Slicing a valley into transverse oscillators

A particle in two dimensions has H = −∇² + V with V = 3x² + (2x² + 3)²(y − x)² (ħ²/2m = 1). E₀ is its lowest energy. Bound E₀ from below by solving for y at fixed x, and from above by a trial state.

Bounds are rounded outwards (lower ones down, upper ones up). Gaps and percentages come from the rounded numbers as printed.

At fixed x the y oscillator has energy at least 2x² + 3. So E₀ is at least the lowest level of a particle on the line, for which now V = 5x² + 3. Its ground state is even, so work on x > 0. For real W(x), integrating ‖ψ′ + Wψ‖² by parts gives H = A†A + U, with A = d/dx + W and U = V + W′ − W² (W(0) = 0 leaves no boundary term). As A†A ≥ 0, E₀ ≥ inf U, and a number lies under U if the difference can be written with no negative term.

With W = ax, U = (5 − a²)x² + a + 3, and inf U is largest near a = 2.24. For W = 11x/5,
  W′ = 11/5 and W² = 121x²/25
  U = 4x²/25 + 26/5
  U − 26/5 = 4x²/25 ≥ 0
so E₀ ≥ 26/5 = 5.2.

Upper bound, in the plane. Under ψ², let x and y − κx be independent Gaussians with variances α and β, and means 0. The Gaussian has ⟨H⟩ = 1/(4α) + 1/(4β) + κ²/(4β) + 3α + β(12α² + 12α + 9) + (1 − κ)²(60α³ + 36α² + 9α), and α = 1/6, β = 1/6 and κ = 2/3 give E₀ ≤ 3/2 + 3/2 + 2/3 + 1/2 + 17/9 + 25/81 = 1031/162 < 6.365.

So 5.200 ≤ E₀ ≤ 6.365, a gap of 18% of the zero-point energy. Numerically (uncertified) E₀ ≈ 6.3143. On the same scale the lower bound misses it by 18%, and the upper by 0.80%. The problem on the line has its level near 5.2361, so slicing causes 97% of the best lower bound's miss.